Raising a lower bound a few operators at a time: one Si–H σ bond and one unpaired electron of H₃C···H···SiH₃ with H1 1.78 Å from C and 1.50 Å from Si

The reacting complex H₃C···H···SiH₃, with H1 1.78 Å from C and 1.50 Å from Si, in a straight line. We keep 3 electrons in 3 localized ROHF/6-31G* orbitals of the doublet, and freeze the other 24. Filled in the mean field: 1 = σ(H1–Si). Half filled: 2 = sp(C). Empty: 3 = σ*(H1–Si).

Let a_p and b_p remove an up and a down electron from orbital p, and E_pq = a_p†a_q + b_p†b_q. Then H = Σ h_pq E_pq + ½ Σ (pq|rs) (E_pq E_rs − δ_qr E_ps) is defined by these rounded integrals, with h_pq = h_qp and (pq|rs) = (qp|rs) = (rs|pq). Any others are set to zero. That can drop small repulsion integrals, apart from their mean field, which we add to h. With that and the rounding, this H is only a model of the active space. Energies are in millihartree.
h11 = −1432, h22 = −981, h33 = −672, h12 = −25, h13 = −163, h23 = −18
(11|11) = 567, (11|22) = 322, (11|33) = 495, (22|22) = 542, (22|33) = 297, (33|33) = 477
(12|12) = 42, (13|13) = 116, (23|23) = 32
(11|12) = −48, (11|13) = 105, (11|23) = 15, (22|12) = 73, (22|13) = 44, (22|23) = −77, (33|12) = −37, (33|13) = 96, (33|23) = 15
(12|13) = 11, (12|23) = −28, (13|23) = −18

E₀ is the lowest energy of this finite-basis H for 3 electrons with total spin 1/2. ⟨H⟩ is linear in the moments γ_pq = ⟨E_pq⟩ and Γ(pq|rs) = ⟨E_pq E_rs⟩ − δ_qr γ_ps, the spin-free one- and two-electron reduced density matrices (RDMs). As H is real, we can take the state to be real, with γ_pq = γ_qp and Γ(pq|rs) = Γ(rs|pq) = Γ(qp|sr). Minimizing ⟨H⟩ over all values of the moments that meet a chosen set of necessary conditions is a semidefinite program, and gives a lower bound (the variational 2-RDM method, or bootstrap).

Our operators are the excitations E_pq, the triplet excitations M_pq = √6 b_p†a_q, the singlet pairs S_pq = b_q a_p + b_p a_q, the triplet pairs T_pq = √6 a_q a_p, the hole pairs S† and T†, and c_p = √2 a_p and c†. The square roots only clear fractions. Averaging a state over all directions of its spin leaves γ and Γ unchanged, so we always do so, for trial states too. Then γ and Γ determine the averages of our operators' products. Normal ordering gives
⟨E_pq†E_rs⟩ = δ_pr γ_qs + Γ(qp|rs)
⟨M_pq†M_rs⟩ = 3δ_pr γ_qs − Γ(qp|rs) − 2Γ(qs|rp)
⟨S_pq†S_rs⟩ = Γ(pr|qs) + Γ(ps|qr)
⟨T_pq†T_rs⟩ = Γ(pr|qs) − Γ(ps|qr)
⟨c_p†c_q⟩ = γ_pq
For holes, replace γ_pq by 2δ_pq − γ_pq, and add 2δ_pq w_rs + 2δ_rs w_pq − δ_ps w_rq − δ_rq w_ps to each Γ(pq|rs), where w = δ − γ.

The N-representability conditions that we impose are:
- Sum rules, two for the number of electrons and one for the total spin: R = Σ γ_pp − 3, R_pq = Σ_r Γ(pq|rr) − 2γ_pq and V = Σ Γ(pq|qp) are zero.
- Box bounds: 0 ≤ γ_pp ≤ 2, 0 ≤ Γ(pp|qq) ≤ 4, and any other γ is within ±1 and Γ within ±2.
- ⟨A†A⟩ ≥ 0 for each single operator A above.
- The square O†O has ⟨O†O⟩ ≥ 0 for every real combination O of the operators in a chosen basis, so that their moment matrix ⟨A†B⟩ is positive semidefinite. It has a block for each type of operator, and the constant 1 counts as type E. Complete blocks give the P (S, T), Q (S†, T†) and G (E, M) conditions.

This H is small enough to diagonalize, so we do that first. To make a trial state, we take the main kets of the exact lowest state, and optimize and round their amplitudes. This trial state, which we don't normalize, gives an upper bound. In its kets, pq creates the singlet pair a_p†b_q† + a_q†b_p†, pp creates a_p†b_p†, and a lone p creates a_p†.
ψ = 200|11 2⟩ − 17|33 2⟩ + 9|12 3⟩ + 5|13 2⟩ − 4|33 1⟩ + 3|22 3⟩
Its energy is U ≈ −2688.425, and its correlation energy, counted from its first ket, is 12.4. The orbitals hold 1.98, 1.00 and 0.02 electrons. By the gap we mean U minus the lower bound, and by a gain or loss a rise or fall of the lower bound. We also solve with complete blocks beforehand, and use that bound and E₀ to judge our progress and decide when to stop.

We start with an empty basis. The bound is then −4888.

At each step we look for single operators or small groups that would rule out the current minimizer, and shortlist them, mainly by cheap estimates that use ψ. We try each candidate by solving again, and keep the one that raises the bound most per operator. Those that we show or work through are picked afterwards: the winner, and a sample that favours large gains and violations. Choices are made before rounding, and ties or very near ties are broken arbitrarily. Gains, losses and computed bounds follow from the rounded gaps, so a very small gain or loss shows as zero. Moments, matrix entries, weights and other diagnostics are each rounded from unrounded values, so they can disagree in the last digits, or show as zero when small. Numbers are computed in floating point unless they are called proved. Proved bounds are rounded outwards, and the windows between them come from the printed numbers, as do percentages. By the minimizer we mean the optimal moments, taken near their analytic centre if they aren't unique.

The dual solution is a certificate: it writes ⟨H⟩ as the bound plus nonnegative terms, such as weighted squares. A term's slack is its value in ψ, so the slacks add up to the gap and show where the bound, or ψ, falls short. In a tight certificate, an operator's square can therefore have a large weight only if the operator nearly annihilates ψ. A certificate's split into squares isn't unique, so squares that we quote in different places can come from different splits. In tables, O combines the new operators, and perhaps some already in the basis, so that its square has a negative average at the minimizer.

Step 1. The gap is 2200. We try 22 candidates, and show 6.
Terms with most slack, taking at most one from each block: 176(2 − Γ(22|23)) has 352; 163(2 + Γ(12|22)) has 326.
The off-diagonal moments that lower the minimizer's energy most, relative to ψ, are Γ(11|13) = −2 (0.00 in ψ; coefficient 210 in ⟨H⟩, counting every term with this moment), Γ(13|33) = −2 (0.00 in ψ; coefficient 192 in ⟨H⟩), Γ(22|23) = 2 (0.00 in ψ; coefficient −154 in ⟨H⟩) and Γ(12|22) = −2 (0.00 in ψ; coefficient 146 in ⟨H⟩).
add | O | ⟨O†O⟩ | in ψ | gain
M11, M12 | M11 + M12 | −6.0 | 0.05 | 242
M13, M21, M22 | M13 − M21 + M22 | −36 | 5.6 | 607
M13, M22, M23 | M23 + 0.9 M13 + 0.9 M22 | −34 | 2.3 | 623
M22, M23 | M23 + 0.8 M22 | −12 | 2.0 | 218
S12, S22, S23 | S22 − S23 + 0.9 S12 | −22 | 0.7 | 1004
S12†, S22†, S23† | S22† + 0.9 S12† − 0.9 S23† | −29 | 0.7 | 1137
We keep S12†, S22† and S23†.

Step 2. The gap is 1063. We try 22 candidates, and show 10.
Terms with most slack: 116(2 + Γ(13|13)) has 212; 160(1 − γ23) has 160; 56(2 − Γ(12|32)) has 112.
(a) The minimizer has Γ(13|13) = −2 (−0.17 in ψ; coefficient 116 in ⟨H⟩). For A = M13 and B = M31,
⟨A†A⟩ = 3γ33 − 2Γ(11|33) − Γ(13|31) = 0.00
⟨A†B⟩ = −3Γ(13|13) = 6, ⟨B†B⟩ = 3γ11 − 2Γ(11|33) − Γ(13|31) = 5.93
So O = A − 0.6B has ⟨O†O⟩ = −5.1, against 1.6 in ψ.
Adding M13 and M31 would constrain Γ(13|13), whose box-bound term has slack 212. They gain 220.
(b) The minimizer has Γ(22|23) = 1.15 (0.00 in ψ; coefficient −154 in ⟨H⟩), γ23 = 1 (0.00 in ψ; coefficient −36 in ⟨H⟩), γ22 = 0.98, γ33 = 0.02, Γ(22|22) = 0.00 and Γ(23|32) = 0.00. For O = E23 − 0.8 E22,
⟨O†O⟩ = [γ33 + Γ(23|32)] + 0.64[γ22 + Γ(22|22)] − 1.6[γ23 + Γ(22|23)] = 0.02 + 0.63 − 3.44 = −2.79, against 0.65 in ψ.
Adding E22 and E23 would constrain γ23, whose box-bound term has slack 160. They gain 160.
(c) The minimizer has Γ(11|12) = 1.48 (0.00 in ψ; coefficient −96 in ⟨H⟩) and γ12 = −0.51 (0.00 in ψ; coefficient −50 in ⟨H⟩). For A = S11† and B = S12†,
⟨A†A⟩ = 4 − 4γ11 + 2Γ(11|11) = 0
⟨A†B⟩ = −2γ12 + 2Γ(11|12) = 3.99, ⟨B†B⟩ = 2 − γ11 − γ22 + Γ(11|22) + Γ(12|21) = 0.00
So O = A − B has ⟨O†O⟩ = −8.0, against 0.05 in ψ.
Adding S11† would constrain Γ(12|12) and Γ(12|13), whose box-bound terms have slack 84 + 44 = 128. It gains 172.
Gains from other candidates: E13, E23 and E31 → 350; E13 and E31 → 213; M12 and M23 → 112; S11, S12 and S33 → 288; S11, S22 and S33 → 354; S13† → 134; S33† → 125.
We keep S11†, which puts a singlet pair into σ(H1–Si). Since S11† puts an electron into the nearly full σ(H1–Si), it nearly annihilates ψ, and its square averages to only 0.029 there. The new certificate has S11† in the square of S11† + 0.07 S22† − 0.03 S12† + 0.03 S23†, with weight 158, and its cross terms with S11† supply all of the coefficient 42 of Γ(12|12) in ⟨H⟩.

Step 3. The gap is 891. We try 22 candidates, and show 9.
(a) The minimizer has Γ(13|23) = 2 (0.02 in ψ; coefficient −36 in ⟨H⟩) and Γ(13|13) = −2 (−0.17 in ψ; coefficient 116 in ⟨H⟩). For A = S11†, B = S12† and C = S33†,
⟨A†A⟩ = 4 − 4γ11 + 2Γ(11|11) = 0.00
⟨A†B⟩ = −2γ12 + 2Γ(11|12) = 0.00, ⟨B†B⟩ = 2 − γ11 − γ22 + Γ(11|22) + Γ(12|21) = 0.00
⟨A†C⟩ = 2Γ(13|13) = −4, ⟨B†C⟩ = 2Γ(13|23) = 4, ⟨C†C⟩ = 4 − 4γ33 + 2Γ(33|33) = 3.90
So O = A − B + C has ⟨O†O⟩ = −12, against 3.3 in ψ.
Adding S33† would constrain Γ(13|13), γ23, Γ(13|23) and Γ(23|23), whose box-bound terms have slack 212 + 160 + 71 + 64 = 507. It gains 348.
(b) The minimizer has Γ(13|32) = 2 (0.00 in ψ; coefficient −36 in ⟨H⟩), Γ(13|23) = 2 (0.02 in ψ; coefficient −36 in ⟨H⟩), Γ(13|13) = −2 (−0.17 in ψ; coefficient 116 in ⟨H⟩), γ11 = 2.00, γ33 = 0.02, Γ(13|31) = −0.02 and Γ(23|32) = 0.00. For O = E13 − E23 + 0.7 E31,
⟨O†O⟩ = [γ33 + Γ(13|31)] + [γ33 + Γ(23|32)] + 0.49[γ11 + Γ(13|31)] − 2Γ(13|32) + 1.4Γ(13|13) − 1.4Γ(13|23) = 0.00 + 0.02 + 0.97 − 4.00 − 2.80 − 2.80 = −8.61, against 0.74 in ψ.
Adding E13, E23 and E31 would constrain Γ(13|13), Γ(13|32) and Γ(13|23), whose box-bound terms have slack 212 + 72 + 71 = 355. They gain 348.
Gains from other candidates: M12 and M13 → 22; M12 and M23 → 112; M12, M23 and M31 → 175; M13 and M31 → 218; S11 and S33 → 210; S13 and S22 → 112; S13† → 204.
We keep S33†, which puts a singlet pair into σ*(H1–Si). To see why S11† and S33† go together, note that S11†|33 2⟩ = S33†|11 2⟩. These kets have amplitudes −17 and 200 in ψ, so they cancel in S11† + 0.085 S33†. Its square averages to 0.00089 in ψ, against 0.029 for S11† alone. The new certificate has S33† in the square of S11† − 0.31 S12† + 0.28 S22† + 0.17 S33†, with weight 174, and its cross terms with S33† supply all of the coefficient 116 of Γ(13|13) in ⟨H⟩.

Step 4. The gap is 543. We try 22 candidates, and show 7.
(a) The minimizer has Γ(13|32) = 2 (0.00 in ψ; coefficient −36 in ⟨H⟩), Γ(12|32) = 2 (0.00 in ψ; coefficient −56 in ⟨H⟩), Γ(12|31) = −2 (0.00 in ψ; coefficient 22 in ⟨H⟩), γ22 = 0.97, γ23 = 1, γ33 = 0.05, Γ(12|21) = −0.95, Γ(13|31) = −0.05 and Γ(23|32) = −0.01. For O = E23 − 0.8 E12 − 0.8 E13,
⟨O†O⟩ = [γ33 + Γ(23|32)] + 0.64[γ22 + Γ(12|21)] + 0.64[γ33 + Γ(13|31)] − 1.6Γ(12|32) − 1.6Γ(13|32) + 1.28[γ23 + Γ(12|31)] = 0.04 + 0.01 + 0.00 − 3.20 − 3.20 − 1.28 = −7.63, against 0.04 in ψ.
Adding E12, E13 and E23 would constrain γ23, Γ(12|32), Γ(13|32) and Γ(12|31), whose box-bound terms have slack 160 + 112 + 72 + 44 = 388. They gain 204.
(b) The minimizer has Γ(11|13) = −2 (0.00 in ψ; coefficient 210 in ⟨H⟩), γ11 = 1.98, γ13 = 0.07, Γ(11|11) = 1.98 and Γ(11|33) = 0.08. For O = S11† + S13†,
⟨O†O⟩ = [4 − 4γ11 + 2Γ(11|11)] + [2 − γ11 − γ33 + Γ(11|33) + Γ(13|31)] + 2[2Γ(11|13) − 2γ13] = 0.04 + 0.00 − 8.28 = −8.24, against 0.03 in ψ.
Adding S13† would constrain γ23, Γ(12|32), Γ(13|32), Γ(12|31) and Γ(11|13), whose box-bound terms have slack 160 + 112 + 72 + 44 + 36 = 424. It gains 299.
Gains from other candidates: M11 and M13 → 36; M11, M13 and M23 → 141; M12 and M23 → 110; M12 and M33 → 71; S13 and S22 → 111.
We keep S13†, which puts a singlet pair into σ(H1–Si) and σ*(H1–Si). Since S13† puts an electron into the nearly full σ(H1–Si), it nearly annihilates ψ, and its square averages to only 0.0002 there. The new certificate has S13† in the square of S13† − 0.07 S23† + 0.07 S11† + 0.05 S33† + …, with weight 241, and its cross terms with S13† supply −114 of the coefficient −326 of γ13 in ⟨H⟩.

Step 5. The gap is 243.7. We try 22 candidates, and show 9.
(a) The minimizer has γ12 = 1 (0.00 in ψ; coefficient −50 in ⟨H⟩), γ13 = −1 (0.00 in ψ; coefficient −326 in ⟨H⟩), γ11 = 1.98, γ22 = 0.97, γ23 = 1 and γ33 = 0.05. For O = c1† + 0.5 c2† − 0.2 c3†,
⟨O†O⟩ = [2 − γ11] + 0.25[2 − γ22] + 0.04[2 − γ33] − γ12 + 0.4γ13 + 0.2γ23 = 0.02 + 0.26 + 0.08 − 1.00 − 0.40 + 0.20 = −0.84, against 0.35 in ψ.
Adding c1†, c2† and c3† would constrain γ23, γ12 and γ13, whose box-bound terms have slack 138 + 36 + 20 = 194. They gain 45.5.
(b) The minimizer has Γ(22|23) = 1.19 (0.00 in ψ; coefficient −154 in ⟨H⟩), Γ(22|22) = 0.01, Γ(22|33) = 0.03 and Γ(23|32) = −0.03. For O = S22 − S23,
⟨O†O⟩ = 2Γ(22|22) + [Γ(22|33) + Γ(23|32)] − 4Γ(22|23) = 0.02 + 0.00 − 4.76 = −4.74, against 0.01 in ψ.
Adding S22 and S23 gains 155.1.
(c) The minimizer has γ23 = 1 (0.00 in ψ; coefficient −36 in ⟨H⟩). For A = T12† and B = T13†,
⟨A†A⟩ = 6 − 3γ11 − 3γ22 + Γ(11|22) − Γ(12|21) = 0.01
⟨A†B⟩ = −3γ23 + Γ(11|23) − Γ(12|31) = −2.44, ⟨B†B⟩ = 6 − 3γ11 − 3γ33 + Γ(11|33) − Γ(13|31) = 0
So O = A + B has ⟨O†O⟩ = −4.9, against 0.02 in ψ.
Adding T12† and T13† would constrain γ23, whose box-bound term has slack 138. They gain 81.2.
Gains from other candidates: the constant and E12 → 29.9; E12 and E13 → 79.5; E21, E22 and E23 → 180.8; M12 and M13 → 78.1; M13 and M33 → 22.8; T12†, T13† and T23† → 137.9.
We keep S22 and S23.

Step 6. The gap is 88.6. We try 22 candidates, and show 9.
Slack in each block or other part of the certificate, leaving out any that rounds to zero: box bounds 57, single operators 3, S 1, S† 28.
Terms with most slack: 36(1 − γ12) has 36; the square of S12† − 0.98 S11† − 0.78 S23† − 0.56 S33† + … with weight 17 has 22.
(a) The minimizer has Γ(12|23) = −1.10 (0.07 in ψ; coefficient −56 in ⟨H⟩), γ13 = −1 (0.00 in ψ; coefficient −326 in ⟨H⟩), γ11 = 1.97, γ33 = 0.02, Γ(12|21) = −0.98 and Γ(23|32) = −0.02. For O = E23 + 0.8 E21,
⟨O†O⟩ = [γ33 + Γ(23|32)] + 0.64[γ11 + Γ(12|21)] + 1.6[γ13 + Γ(12|23)] = 0.00 + 0.63 − 3.36 = −2.73, against 0.77 in ψ.
Adding E21 and E23 would constrain γ13, whose box-bound term has slack 20. They gain 20.6.
(b) The minimizer has Γ(12|22) = 1.00 (0.00 in ψ; coefficient 146 in ⟨H⟩), Γ(11|22) = 1.96 and Γ(22|22) = 0.03. For O = S22 − 0.8 S12,
⟨O†O⟩ = 2Γ(22|22) + 0.64[Γ(11|22) + Γ(12|21)] − 3.2Γ(12|22) = 0.06 + 0.63 − 3.20 = −2.51, against 0.63 in ψ.
Adding S12 gains 52.2.
(c) The minimizer has γ12 = 1 (0.00 in ψ; coefficient −50 in ⟨H⟩) and Γ(13|32) = 1.15 (0.00 in ψ; coefficient −36 in ⟨H⟩). For A = T13† and B = T23†,
⟨A†A⟩ = 6 − 3γ11 − 3γ33 + Γ(11|33) − Γ(13|31) = 0.03
⟨A†B⟩ = −3γ12 + Γ(12|33) − Γ(13|32) = −4.16, ⟨B†B⟩ = 6 − 3γ22 − 3γ33 + Γ(22|33) − Γ(23|32) = 2.96
So O = A + 0.7B has ⟨O†O⟩ = −4.3, against 1.5 in ψ.
Adding T13† and T23† would constrain γ12, whose box-bound term has slack 36. They gain 34.2.
Gains from other candidates: the constant and E12 → 29.1; E13 and E33 → 22.4; S13 → 40.6; S33 → 19.8; T12† and T23† → 20.6; c1†, c2† and c3† → 47.3.
We keep S12, which takes a singlet pair from σ(H1–Si) and sp(C).

Step 7. The gap is 36.4. We try 22 candidates, and show 8.
Terms with most slack: the square of S12† − 0.81 S11† − 0.65 S23† − 0.44 S22† + … with weight 26 has 22; the square of S23 − 0.9 S22 + 0.26 S12 with weight 38 has 4.4.
add | O | ⟨O†O⟩ | in ψ | gain
E11, E23 | E23 − 0.2 E11 | −0.20 | 0.17 | 13.1
E23, E33 | E23 + E33 | −2.1 | 0.05 | 15.9
M11, M23 | M11 − M23 | −2.0 | 0.04 | 15.7
M23, M33 | M23 − M33 | −6.2 | 0.05 | 15.5
S13 | S13 − S23 | −0.47 | 0.009 | 5.1
S33 | S23 + S33 | −4.2 | 0.05 | 18.6
T12, T13 | T13 − 0.5 T12 | −1.1 | 0.75 | 13.5
T12†, T13† | T12† − T13† | −4.2 | 0.04 | 16.0
We keep S33, which takes a singlet pair from σ*(H1–Si).

If a square averages to −v at the minimizer, forcing it up to zero should raise the bound by about kv²/2, where k is its stiffness. A new operator often gains more than that, since it allows other squares too. One extra solve gives the stiffness of every square: 1/k = gᵀ(∇²Φ)⁻¹g, where g is the gradient of that average with respect to the independent moments, and Φ = −μ Σ log det is the interior-point solver's barrier, summed over the blocks and scalar inequalities, at the central path's point with μ = gap/200. These estimates can be a poor guide, so we leave them out at steps where box bounds account for much of the gap, and out of a step's table, or its set of worked examples, if that has an estimate far above the gap.

Step 8. The gap is 17.81. We try 22 candidates, and show 10.
Slack by part: single operators 3.1, S 4.7, S† 10.0.
Terms with most slack: the square of S13† + 0.84 S11† + 0.22 S12† + 0.16 S33† + … with weight 125 has 5.6; the square of S23 − 0.8 S22 + 0.2 S12 − 0.06 S33 with weight 52 has 4.1.
(a) The minimizer has γ13 = −0.27 (0.00 in ψ; coefficient −326 in ⟨H⟩). For A = T12† and B = T23†,
⟨A†A⟩ = 6 − 3γ11 − 3γ22 + Γ(11|22) − Γ(12|21) = 0
⟨A†B⟩ = 3γ13 + Γ(12|23) − Γ(13|22) = −1.06, ⟨B†B⟩ = 6 − 3γ22 − 3γ33 + Γ(22|33) − Γ(23|32) = 2.96
So O = A + 0.3B has ⟨O†O⟩ = −0.37, against 0.34 in ψ.
Adding T12† and T23† would give the enlarged matrix the lowest eigenvalue −0.34, whose eigenvector's square has stiffness 16, which suggests a gain of 0.92. They gain 1.62.
(b) The minimizer has Γ(13|33) = −0.36 (0.00 in ψ; coefficient 192 in ⟨H⟩), Γ(11|33) = 0.01, Γ(13|31) = −0.01 and Γ(33|33) = 0.01. For O = S13 + S33,
⟨O†O⟩ = [Γ(11|33) + Γ(13|31)] + 2Γ(33|33) + 4Γ(13|33) = 0.00 + 0.02 − 1.44 = −1.42, against 0.03 in ψ.
Adding S13 would give eigenvalue −0.72 and stiffness 20, so we expect 5.2. It gains 10.49.
Gains from other candidates: the constant and E13 → 0.29; E11 and E13 → 0.27; E13, E31 and E33 → 5.79; E13 and E33 → 2.60; M11 and M31 → 0.80; M12 and M33 → 0.77; M13 and M23 → 0.68; M13 and M33 → 2.65.
We keep S13, which takes a singlet pair from σ(H1–Si) and σ*(H1–Si).

Step 9. The gap is 7.32. We try 19 candidates, and show 7.
Slack by part: single operators 1.7, S 2.2, S† 3.4.
Terms with most slack: the square of S11† − 0.39 S12† + 0.14 S33† + 0.08 S13† + … with weight 188 has 1.9; the square of S33 + 0.63 S23 + 0.44 S13 − 0.18 S12 + … with weight 36 has 1.5.
(a) The minimizer has Γ(13|13) = −0.251 (−0.17 in ψ; coefficient 116 in ⟨H⟩), Γ(13|31) = −0.010 (−0.003 in ψ; coefficient 116 in ⟨H⟩), γ11 = 1.97, γ12 = 0.08, γ22 = 1.00, γ33 = 0.027, Γ(13|23) = 0.03, Γ(13|32) = 0.00 and Γ(23|32) = −0.02. For O = E13 + 0.1 E31 − 0.04 E32,
⟨O†O⟩ = [γ33 + Γ(13|31)] + 0.01[γ11 + Γ(13|31)] + 0.0016[γ22 + Γ(23|32)] + 0.2Γ(13|13) − 0.08Γ(13|23) − 0.008[γ12 + Γ(13|32)] = 0.0170 + 0.0196 + 0.0016 − 0.0502 − 0.0024 − 0.0006 = −0.0150, against 0.0011 in ψ.
Adding E13, E31 and E32 would give eigenvalue −0.016 and stiffness 34000, so we expect 4.4. They gain 2.75.
(b) The minimizer has Γ(33|33) = 0.002 (0.015 in ψ) and Γ(11|11) = 1.97. For O = S33 + 0.1 S11,
⟨O†O⟩ = 2Γ(33|33) + 0.02Γ(11|11) + 0.4Γ(13|13) = 0.004 + 0.039 − 0.100 = −0.057, against 0.0025 in ψ.
Adding S11 would give eigenvalue −0.065 and stiffness 2200, so we expect 4.6. It gains 4.36.
(c) The minimizer has Γ(12|23) = 0.15 (0.07 in ψ; coefficient −56 in ⟨H⟩), Γ(11|33) = 0.011, Γ(13|22) = 0.00 and Γ(22|22) = 0.01. For O = M13 + 0.1 M22 − 0.1 M31,
⟨O†O⟩ = [3γ33 − 2Γ(11|33) − Γ(13|31)] + 0.01[3γ22 − 3Γ(22|22)] + 0.01[3γ11 − 2Γ(11|33) − Γ(13|31)] − 0.18[2Γ(12|23) + Γ(13|22)] + 0.6Γ(13|13) = 0.069 + 0.030 + 0.059 − 0.054 − 0.151 = −0.047, against 0.013 in ψ.
Adding M13, M22 and M31 would give eigenvalue −0.048 and stiffness 4000, so we expect 4.6. They gain 4.25.
Gains from other candidates: E13 and E31 → 2.46; M13 and M31 → 2.26; T12† and T13† → 0.57; T12†, T13† and T23† → 0.71.
We keep S11, which takes a singlet pair from σ(H1–Si). Note that S33|33 2⟩ = S11|11 2⟩. These kets have amplitudes −17 and 200 in ψ, so they cancel in S33 + 0.085 S11. Its square averages to 0.0016 in ψ, against 0.030 for S33 alone. The new certificate has S11 in the square of S33 + 0.11 S11 + 0.07 S23 + 0.06 S13 + …, with weight 174, and its cross terms with S11 supply 74 of the coefficient 116 of Γ(13|13) in ⟨H⟩.

Step 10. The gap is 2.959. We try 17 candidates, and show 6.
Slack by part: single operators 0.58, S 1.23, S† 1.15.
Terms with most slack: the square of S12† − 0.14 S11† − 0.11 S23† − 0.09 S13† + … with weight 128 has 1.0; the square of S23 − 0.1 S12 + 0.08 S13 − 0.05 S22 + … with weight 124 has 0.9; the square of M33 with weight 59 has 0.6.
add | lowest eigenvector of the enlarged matrix | eigenvalue −v | eigenvector's square in ψ | k | kv²/2 | gain
M13, M22, M31 | M13 − 0.1 M31 + 0.06 M22 | −0.011 | 0.0049 | 41000 | 2.5 | 1.097
M32, M33 | M33 − 0.021 M32 | −0.0013 | 0.011 | 38000 | 0.032 | 0.057
T12, T13 | T13 − 0.021 T12 | −0.00062 | 0.0084 | 68000 | 0.013 | 0.020
T12, T13, T23 | T13 − 0.2 T23 − 0.015 T12 | −0.0014 | 0.0063 | 65000 | 0.064 | 0.090
T12†, T13† | T13† + 0.2 T12† | −0.0011 | 0.0049 | 36000 | 0.022 | 0.024
T12†, T13†, T23† | T13† + 0.2 T12† + 0.012 T23† | −0.0014 | 0.0058 | 53000 | 0.052 | 0.090
We keep M13, M22 and M31. Note that M13|33 2⟩ = −M31|11 2⟩. These kets have amplitudes −17 and 200 in ψ, so they cancel in M13 − 0.085 M31. Its square averages to 0.0079 in ψ, against 0.051 for M13 alone. The new certificate has M31 in the square of M13 − 0.09 M31 + 0.06 M22, with weight 148, and its cross terms with M31 supply 81 of the coefficient 116 of Γ(13|13) in ⟨H⟩.

Step 11. The gap is 1.862. We try 14 candidates, and show 9.
(a) The minimizer has Γ(33|33) = 0.020 (0.015 in ψ) and Γ(23|33) = 0.007 (0.003 in ψ; coefficient 30 in ⟨H⟩). For A = M33 and B = M23,
⟨A†A⟩ = 3γ33 − 3Γ(33|33) = 0
⟨A†B⟩ = −3Γ(23|33) = −0.022, ⟨B†B⟩ = 3γ33 − 2Γ(22|33) − Γ(23|32) = 0.031
So O = A + 0.5B has ⟨O†O⟩ = −0.014, against 0.0080 in ψ.
Adding M23 and M33 would give eigenvalue −0.012 and stiffness 14000, so we expect 1.0. They gain 0.470, and separately they gain 0.052 and 0.055.
(b) The minimizer has γ23 = 0.012 (0.003 in ψ; coefficient −36 in ⟨H⟩). For A = T13† and B = T12†,
⟨A†A⟩ = 6 − 3γ11 − 3γ33 + Γ(11|33) − Γ(13|31) = 0.000
⟨A†B⟩ = −3γ23 + Γ(11|23) − Γ(12|31) = −0.015, ⟨B†B⟩ = 6 − 3γ11 − 3γ22 + Γ(11|22) − Γ(12|21) = 0.030
So O = A + 0.4B has ⟨O†O⟩ = −0.0072, against 0.0054 in ψ.
Adding T12† and T13† would give eigenvalue −0.0063 and stiffness 17000, so we expect 0.34. They gain 0.242.
(c) The minimizer has Γ(13|13) = −0.183 (−0.168 in ψ; coefficient 116 in ⟨H⟩) and Γ(12|23) = 0.092 (0.070 in ψ; coefficient −56 in ⟨H⟩). For A = M13, B = M31, C = M22 and D = M32,
⟨A†A⟩ = 3γ33 − 2Γ(11|33) − Γ(13|31) = 0.0601
⟨A†B⟩ = −3Γ(13|13) = 0.550, ⟨B†B⟩ = 3γ11 − 2Γ(11|33) − Γ(13|31) = 5.94
⟨A†C⟩ = −2Γ(12|23) − Γ(13|22) = −0.183, ⟨B†C⟩ = −2Γ(12|23) − Γ(13|22) = −0.18, ⟨C†C⟩ = 3γ22 − 3Γ(22|22) = 3.00
⟨A†D⟩ = −3Γ(13|23) = −0.118, ⟨B†D⟩ = 3γ12 − 2Γ(12|33) − Γ(13|32) = 0.02, ⟨C†D⟩ = −3Γ(22|23) = 0.00, ⟨D†D⟩ = 3γ22 − 2Γ(22|33) − Γ(23|32) = 2.97
So O = A − 0.1B + 0.06C + 0.04D has ⟨O†O⟩ = −0.0043, against 0.0044 in ψ.
Adding M32 would give eigenvalue −0.0048 and stiffness 62000, so we expect 0.71. It gains 0.672.
Gains from other candidates: M11 → 0.030; M11 and M12 → 0.239; M12 → 0.027; M21 → 0.254; M21 and M32 → 0.943; T13 and T23 → 0.242.
We keep M32, which moves an electron from sp(C) to σ*(H1–Si) and flips its spin.

Step 12. The gap is 1.190. We try 14 candidates, and show 8.
Terms with most slack: the square of S11† − 0.98 S12† + 0.33 S13† + 0.18 S23† + … with weight 24 has 0.31; the square of S13 + 0.68 S23 − 0.29 S22 + 0.27 S33 + … with weight 53 has 0.27.
(a) The minimizer has γ12 = 0.013 (0.003 in ψ; coefficient −50 in ⟨H⟩). For A = M11, B = M12 and C = M21,
⟨A†A⟩ = 3γ11 − 3Γ(11|11) = 0
⟨A†B⟩ = 3γ12 − 3Γ(11|12) = 0.016, ⟨B†B⟩ = 3γ22 − 2Γ(11|22) − Γ(12|21) = 0.031
⟨A†C⟩ = −3Γ(11|12) = −0.02, ⟨B†C⟩ = −3Γ(12|12) = 0.00, ⟨C†C⟩ = 3γ11 − 2Γ(11|22) − Γ(12|21) = 2.97
So O = A − 0.4B + 0.01C has ⟨O†O⟩ = −0.0079, against 0.0081 in ψ.
Adding M11, M12 and M21 would give eigenvalue −0.010 and stiffness 4300, so we expect 0.22. They gain 0.352, and separately they gain 0.017, 0.185 and 0.271.
(b) The minimizer has Γ(12|13) = −0.040 (−0.015 in ψ; coefficient 22 in ⟨H⟩) and Γ(13|13) = −0.179 (−0.168 in ψ; coefficient 116 in ⟨H⟩). For A = M13, B = M31, C = M22 and D = M21,
⟨A†A⟩ = 3γ33 − 2Γ(11|33) − Γ(13|31) = 0.0585
⟨A†B⟩ = −3Γ(13|13) = 0.537, ⟨B†B⟩ = 3γ11 − 2Γ(11|33) − Γ(13|31) = 5.94
⟨A†C⟩ = −2Γ(12|23) − Γ(13|22) = −0.178, ⟨B†C⟩ = −2Γ(12|23) − Γ(13|22) = −0.18, ⟨C†C⟩ = 3γ22 − 3Γ(22|22) = 3.00
⟨A†D⟩ = −3Γ(12|13) = 0.119, ⟨B†D⟩ = −2Γ(11|23) − Γ(12|31) = −0.03, ⟨C†D⟩ = 3γ12 − 3Γ(12|22) = 0.00, ⟨D†D⟩ = 3γ11 − 2Γ(11|22) − Γ(12|21) = 2.97
So O = A − 0.09B + 0.05C − 0.04D has ⟨O†O⟩ = −0.0037, against 0.0035 in ψ.
Adding M21 would give eigenvalue −0.0049 and stiffness 16000, so we expect 0.19. It gains 0.271.
Gains from other candidates: M11 and M12 → 0.231; M11, M12 and M33 → 0.264; M12 → 0.185; M23 and M33 → 0.094; T13 and T23 → 0.109; T12† and T13† → 0.083.
We keep M21, which moves an electron from σ(H1–Si) to sp(C) and flips its spin.

With 17 operators added, the bound is −2689.344 and the gap is 0.919. We stop here, because little is left to gain in this way.

To judge what completing one block would gain, we can add up kv²/2 over the negative eigenvectors that it would have at the last minimizer:
block | lowest eigenvalue | Σ kv²/2 | gain
E | −0.000082 | 0.001 | 0.003
M | −0.0035 | 0.062 | 0.197
T | −0.00035 | 0.001 | 0.006
T† | −0.00047 | 0.002 | 0.007
Completing every block, which gives all of P, Q and G, would leave a gap of 0.696. Adding the T1 and T2 conditions as well, ⟨O†O + OO†⟩ ≥ 0 for every cubic O, would leave 0.091.

To see which of the first 11 choices still matter, we take each out of the final basis in turn:
operators | gain when added | loss if removed now
S12†, S22†, S23† | 1137 | 193.3
S11† | 172 | 63.5
S33† | 348 | 0.558
S13† | 299 | 16.81
S22, S23 | 155.1 | 97.4
S12 | 52.2 | 0.454
S33 | 18.6 | 20.48
S13 | 10.49 | 11.66
S11 | 4.36 | 0.256
M13, M22, M31 | 1.097 | 2.040
M32 | 0.672 | 0.689

Call an orbital full if it holds over 1.5 electrons in ψ, empty if under 0.5, and otherwise half-full. This is what the bound loses when a whole class of operators is taken out of the basis, leaving aside the constant and any linear operators:
block | takes electrons from | puts them into | operators | loss
M | empty | full | 1 | 2.040
M | full | half-full | 1 | 0.271
M | half-full | half-full | 1 | 2.016
M | full | empty | 1 | 2.040
M | half-full | empty | 1 | 0.689
S | full, full | – | 1 | 0.256
S | full, half-full | – | 1 | 0.454
S | empty, full | – | 1 | 11.66
S | half-full, half-full | – | 1 | 49.8
S | empty, half-full | – | 1 | 47.9
S | empty, empty | – | 1 | 20.48
S† | – | full, full | 1 | 63.5
S† | – | full, half-full | 1 | 76.5
S† | – | empty, full | 1 | 16.81
S† | – | half-full, half-full | 1 | 88.2
S† | – | empty, half-full | 1 | 0.598
S† | – | empty, empty | 1 | 0.558

For a proof in whole numbers, we take the conditions that we chose, and leave out operators or split blocks wherever that loses little. We then search for whole numbers near their sum-of-squares certificate for 100⟨H⟩, by lattice reduction and simulated annealing, having found nothing good enough for 10⟨H⟩, 20⟨H⟩ or 40⟨H⟩. Each Gram matrix Z below is given by its lower triangle. It is positive semidefinite, since in Gaussian elimination no pivot is negative, and a zero pivot has only zeros beside it, and so Σ Z_AB ⟨A†B⟩ ≥ 0.

M13: 19729
M31: −1798 164
M22: 1010 −92 52
M32: 394 −36 20 8
M21: −152 14 −8 −3 2
Pivots: 19729, 0.14, 0.28, 0, 0.42

S13: 17293
S22: −1535 6274
S23: −2054 −3869 5958
S33: 1470 769 519 875
S12: −126 178 −418 −127 40
S11: 157 19 96 80 −15 8
Pivots: 17293, 6138, 3040, 73, 0.04, 0.005

S13†: 17006
S22†: 130 8684
S12†: 1240 4428 6968
S11†: 1952 1031 −1417 1338
S23†: 218 −158 −546 226 56
S33†: 189 31 −182 123 24 12
Pivots: 17006, 8683, 4629, 64, 0.10, 0.02

Single squares, with |O|² = O†O: 696|M33|²
Sum rules: −60250 R + 27061 R11 − 3872 R12 + 12564 R13 − 1865 R22 + 828 R23 + 25567 R33 − 1403 V
Subtract the averages of all these from 100⟨H⟩. For example, these coefficients of 100⟨H⟩ split as follows:
γ13: −32600 = −7472 (S†) − 25128 (sum rules)
Γ(11|13): 21000 = 628 (S) + 7808 (S†) + 12564 (sum rules)
Γ(12|21): 4200 = −2 (M) + 40 (S) + 6968 (S†) − 2806 (sum rules)
Γ(12|23): −5600 = −3672 (M) − 836 (S) − 1092 (S†)
Γ(13|13): 11600 = 10788 (M) + 320 (S) + 492 (S†)
Γ(13|22): 8800 = −1836 (M) − 836 (S) − 1092 (S†) + 12564 (sum rules)
Γ(13|23): −3600 = −2364 (M) − 508 (S) − 728 (S†)
The remainder is −268946 + 19γ33 + 2359Γ(11|33) + 2Γ(12|32) + 608Γ(22|22), which by the box bounds is at least −268950.
So E₀ ≥ −268950/100. The computed bound was −2689.344, so this shorter proof gives up 0.156.

With the trial state, we have proved −2689.500 ≤ E₀ ≤ −2688.424, a window of 1.076, or 8.7% of ψ's correlation energy. Our earlier diagonalization gave E₀ ≈ −2688.516, so the lower bound is off by 0.984 and the upper by 0.092.